Sums of squares for the gap of a 5-state chain with a matrix-product ground state

On an infinite chain with the states |0⟩, |1⟩, |2⟩, |3⟩, |4⟩, Ω has amplitudes ⋯A(s₁)A(s₂)⋯, where
A(0) = [[2,0,0], [0,−1,0], [0,0,−2]]
A(1) = [[0,0,0], [1,0,0], [0,1,0]]
A(2) = [[0,0,1], [−1,0,0], [0,2,0]]
A(3) = [[0,0,1], [0,0,0], [0,0,0]]
A(4) = [[0,1,0], [0,0,1], [1,0,0]]
In H = Σhᵢ, each h = P₁ + 3P₂ + P₃ + 2P₄ acts on 2 adjacent sites. The P's project on the spans of these vectors:
P₁: |33⟩
P₂: |14⟩ + |34⟩ − |41⟩ − |43⟩; |14⟩ − |24⟩ − |42⟩ + 2|43⟩; |14⟩ − 2|34⟩ + |41⟩ − |42⟩; |00⟩ − |14⟩ − |24⟩ − 2|34⟩ − |41⟩ − |43⟩
P₃: |03⟩ + |30⟩; |20⟩ + 2|44⟩; |01⟩ + |02⟩ − 2|03⟩ − 2|10⟩ − 2|20⟩ + |30⟩; 4|01⟩ − 2|02⟩ + |03⟩ + 2|10⟩ − |20⟩
P₄: |04⟩ − |22⟩; |13⟩ + |23⟩; |11⟩ + |12⟩ − |13⟩; |04⟩ + |13⟩ + |21⟩ − |31⟩ − |32⟩; |11⟩ − |12⟩ + |13⟩ − |21⟩ + |31⟩; |13⟩ − |21⟩ − |23⟩ + |32⟩ + |40⟩; 2|31⟩ − |32⟩
Bound the bulk gap Δ.

All bounds are rounded outwards (lower ones down, upper ones up). The percentage after “at least” comes from the printed bounds, and is rounded down.

The entries of A(s₁)A(s₂) give the 2-site states that occur in Ω:
(1,1): 4|00⟩ + |24⟩ + |34⟩ + |41⟩ − |42⟩
(1,2): 2|04⟩ + |21⟩ + 2|22⟩ + |31⟩ + 2|32⟩ − |40⟩
(1,3): 2|02⟩ + 2|03⟩ − 2|20⟩ − 2|30⟩ + |44⟩
(2,1): −|01⟩ + |02⟩ + 2|10⟩ − 2|20⟩ + |44⟩
(2,2): |00⟩ + |14⟩ − |24⟩ + |41⟩ + 2|42⟩
(2,3): −|04⟩ + |12⟩ + |13⟩ − |22⟩ − |23⟩ − 2|40⟩
(3,1): −2|04⟩ + |11⟩ − |12⟩ + 2|21⟩ − 2|22⟩ + 2|40⟩
(3,2): −2|01⟩ − 4|02⟩ − |10⟩ − 2|20⟩ + |44⟩
(3,3): 4|00⟩ + |14⟩ + 2|24⟩ + |42⟩ + |43⟩
They span 9 of 25 dimensions. Products of length 2 span all 3×3 matrices and 3 sites have exactly 9 zero-energy states. So on any longer stretch those differ only by their end indices, and Ω is the infinite chain's only one.

The transfer map E(X) = ΣA(s)XA(s)ᵀ is [[4,1,2], [2,1,1], [1,5,4]] on X₁₁,X₂₂,X₃₃ and [[−2,1,−1], [−1,2,1], [1,2,−4]] on X₁₂,X₂₃,X₃₁ (likewise transposed). From (x + 3)²(x − 1)²(x − 7)(x² + x − 7)² = 0 its top eigenvalue is λ = 7, with left eigenvector L = diag(1, 1, 1) and right R = diag(13, 7, 16). The next in modulus is −3.19, so the correlation length is 1.27.

One site has density matrix [[123,0,0,0,0], [0,20,1,0,0], [0,1,57,16,0], [0,0,16,16,0], [0,0,0,0,36]]/252. A single mode Σₓe^(ikx)(Oₓ − ⟨O⟩)Ω is orthogonal to Ω, so Δ is at most its energy f/S, where f and S are the Fourier sums over all x of ⟨O₀†HOₓ⟩ and of the connected Cₓ = ⟨O₀†Oₓ⟩. Cₓ and S come from unrounded values. The 9 best distinct bounds from the |s⟩⟨t|, with k the best multiple of π/2 or π/3 for each O:
O | ⟨O⟩ | C₀, C₁, C₂ | f | k | S | Δ ≤
|0⟩⟨0| | 41/84 | 0.250, 29/1008, −13/7056 | 0.4280 + 0.1369 cos k | π | 0.1904 | 1.53
|0⟩⟨1| | 0 | 5/63, −1/147, 0.0113 | 0.08590 − 0.006181 cos k | π | 0.1173 | 0.786
|0⟩⟨2| | 0 | 19/84, −17/882, 59/2058 | 0.243 − 0.0110 cos k | π | 69/196 | 0.722
|0⟩⟨3| | 0 | 4/63, −16/441, 64/3087 | 0.0519 − (136/4557) cos k | π | 508/2205 | 0.355
|0⟩⟨4| | 0 | 1/7, −17/882, 0.0237 | 0.1404 − 0.01420 cos k | π | 23/90 | 0.605
|2⟩⟨0| | 0 | 41/84, −17/882, 59/2058 | 0.670 − 0.0418 cos k | π | 361/588 | 1.16
|2⟩⟨1| | 1/252 | 0.0793, −0.0148, −0.00107 | 0.135 − 0.0218 cos k | π | 0.107 | 1.47
|2⟩⟨3| | 4/63 | 236/3969, −16/3969, −76/27783 | 0.0895 + (64/21609) cos k | 2π/3 | 0.0650 | 1.36
|2⟩⟨4| | 0 | 1/7, 5/1764, −20/3087 | 0.226 + 0.0187 cos k | 2π/3 | 0.149 | 1.46
Optimizing a plane wave of one tensor B that replaces the A's on 1, 2, 3 sites (36, 180, 900 parameters, 6 s) gives Δ ≤ 0.123, 0.0897, 0.0841 at k = π.

Lower bounds. Let εₘ be the least nonzero level of m consecutive terms with open ends. Terms more than 1 apart commute, so their products are ≥ 0, and ‖h‖ ≤ 3. Squaring the block and adding its translates, as Knabe did, then gives Δ ≥ (mεₘ − 3)/(m − 1), which no length below makes positive. More flexibly, a semidefinite program makes Σᵢⱼhᵢhⱼ/(m − |i − j|) − γΣhᵢ/m + Y⊗1 − 1⊗Y ≥ 0 on the block, where Y acts on the excited states of m − 1 terms, within each class of strings that they connect. Over all translates Y cancels and only distant products are missing, so H² ≥ γH and Δ ≥ γ.
m | largest matrix | εₘ ≥ | unknowns in Y | γ | seconds
2 | 46 | 0.1082 | 49 | fails (≈ −1.4) | 0.05
3 | 218 | 0.1292 | 2279 | fails (≈ −0.063) | 6

So Δ ≤ 0.0841, and none of these lower bounds is positive. The level ε₃ exceeds Δ by at least 53%. A ring of 6 sites has gap 0.0794 (uncertified).